Stretching zero-point energy of cyclobutanethione

Consider the 6 bonds to hydrogen of cyclobutanethione (SMILES S=C1CCC1), leaving out all other motion: 1 and 2 are C–H (1.102 Å, a = 1.95 Å⁻¹); 3 and 4 are C–H (1.104 Å, a = 1.95 Å⁻¹); 5 is C–H (1.099 Å, a = 1.94 Å⁻¹); 6 is C–H (1.099 Å, a = 1.94 Å⁻¹). With Δrᵢ a bond's extension and aᵢ its Morse parameter, let xᵢ = aᵢΔrᵢ ∈ ℝ, pᵢ = −i∂/∂xᵢ and yᵢ = 1 − exp(−xᵢ). Wilson's kinetic matrix and B3LYP/def2-SVP force constants, rounded and without couplings under 0.4%, give symmetric matrices g and f. In cm⁻¹, H = p·gp + y·fy, with

p·gp = 68.9(p₁² + p₂² + p₃² + p₄²) + 68.2(p₅² + p₆²) − 3.2(p₁p₃ + p₂p₄) − 3.4p₅p₆,
y·fy = 34700(y₁² + y₂²) + 34300(y₃² + y₄²) + 35600(y₅² + y₆²) + 490(y₁y₃ + y₂y₄) + 470y₅y₆.

Bound its lowest eigenvalue E. All claims are about this model, not about experiment.

Bounds, including any figure marked "at least", are rounded outwards (lower ones down, upper ones up); within lower bounds, ε and d·η/2 are rounded up, and the bonds' energies down. The percentages below come from the printed numbers.

Uncoupled, each bond would be a Morse oscillator with energy √(gᵢᵢfᵢᵢ) − gᵢᵢ/4, in all 2·1529.0059 + 2·1520.0681 + 1541.1284 + 1541.1284 = 9180.4048. Since |2gᵢⱼpᵢpⱼ| ≤ ε(gᵢᵢpᵢ² + gⱼⱼpⱼ²) for ε = |gᵢⱼ|/√(gᵢᵢgⱼⱼ), and likewise for f, paying for the cross terms leaves the shares (0.976, 0.976, 0.976, 0.976, 0.975, 0.975) of the gᵢᵢ and (0.992, 0.992, 0.992, 0.992, 0.993, 0.993) of the fᵢᵢ. So E ≥ 2·1504.62 + 2·1495.83 + 1516.55 + 1516.55 = 9034, and with one quantum in bond 3 the next level is at least 11924.8.

Completing a square with any vector field F(x) gives p·gp ≥ div F − F·g⁻¹F. Take F = N(y − η) for a matrix N with diagonal d, so that div F = Σdᵢ(1 − yᵢ), and put η = f⁻¹d/2. What remains is a quadratic form, and

E ≥ tr N − d·η/2 whenever f − Nᵀg⁻¹N ⪰ 0.

For N = diag(1533.6, 1533.6, 1524.7, 1524.7, 1543.7, 1543.7) that matrix has the pivots 546, 546, 0.578, 0.578, 637, 0.536, and E ≥ 9204 − 100.55. The choice N = √(gf) makes the matrix vanish. Its trace is half the sum of the harmonic frequencies 3056.8, 3056.8, 3087.4, 3109.6, 3109.6, 3144.5, which before their rounding is at least 9282.3086. It has d = (1546.05, 1546.05, 1537.12, 1537.12, 1557.98, 1557.98) and η = (0.0221, 0.0221, 0.0222, 0.0222, 0.0217, 0.0217), whose unrounded values give d·η/2 ≤ 102.2664.

From above, take the product of exp(−bᵢ(1 − mᵢ)xᵢ + bᵢyᵢ), with b = (22.44, 22.44, 22.31, 22.31, 22.85, 22.85) and means ⟨y⟩ = m = (0.0221, 0.0221, 0.0223, 0.0223, 0.0217, 0.0217). Its energy is 4539.38 (kinetic) + 4539.49 (variances) + 102.24 (m·fm). Ritz's method multiplies it by polynomials in y. Each distance below is to the best opposite bound, 9180.050373 or 9180.050375, relative to the anharmonic correction 102.2664.

method | bound | distance | time
N diagonal | ≥ 9103.45 | 75% | 30 ms
N on bonds that meet (12 entries) | ≥ 9180.0422 | 0.0080% | 20 ms
N full (36 entries) | ≥ 9180.0422 | 0.0080% | 7 ms
degree 0 (1 function) | ≤ 9181.2 | 1.1% | 30 ms
degree 2 (28 functions) | ≤ 9180.067 | 0.016% | 40 ms
degree 4 (210 functions) | ≤ 9180.050391 | 1.8×10⁻⁵% | 50 ms
degree 6 (924 functions) | ≤ 9180.050375 | 2.0×10⁻⁶% | 50 ms

Temple's inequality, with the variance 0.001230 at degree 6 and the next level's bound 11924.8, gives E ≥ 9180.050373. That beats the full N. So 9180.050373 ≤ E ≤ 9180.050375 for cyclobutanethione, and the uncoupled value is too high by at least 0.35.

Forcing some entries of N to zero, and maximizing its trace again, shows what the 5 kinds of pair with the largest |NᵢⱼNⱼᵢ| are worth; the loss is the fall in the lower bound. Couplings are relative to the geometric mean of the diagonal, and the correlation of the y's is the Ritz state's.

pairs | bonds | in g | in f | correlation | loss
(5,6) | C–H, C–H | −0.025 | 0.007 | −0.016 | 28
(1,3) (2,4) | C–H, C–H | −0.023 | 0.007 | −0.015 | 49
(1,2) | C–H, C–H | 0 | 0 | 0.000 | <0.3
(1,4) (2,3) | C–H, C–H | 0 | 0 | 0.000 | <0.3
(1,5) (2,5) | C–H, C–H | 0 | 0 | 0.000 | <0.3

For other masses, recalculate the full N, and the Ritz value at degree 6 with b and m adapted to the new g. A deuteron on bond 1 makes g₁₁ = 37.12 and 8776.4864 ≤ E ≤ 8776.4951. A deuteron on bond 3 makes g₃₃ = 37.12 and 8778.8643 ≤ E ≤ 8778.8730. A deuteron on bond 5 makes g₅₅ = 36.75 and 8773.3223 ≤ E ≤ 8773.3311. A deuteron on bond 6 makes g₆₆ = 36.75 and 8773.3223 ≤ E ≤ 8773.3311. These brackets do not decide which site is lowest.

Gaps and ratios use the printed bounds unless stated. Intermediate decimals and uncertified values are each rounded from full precision. The final lower bound is from Temple's inequality.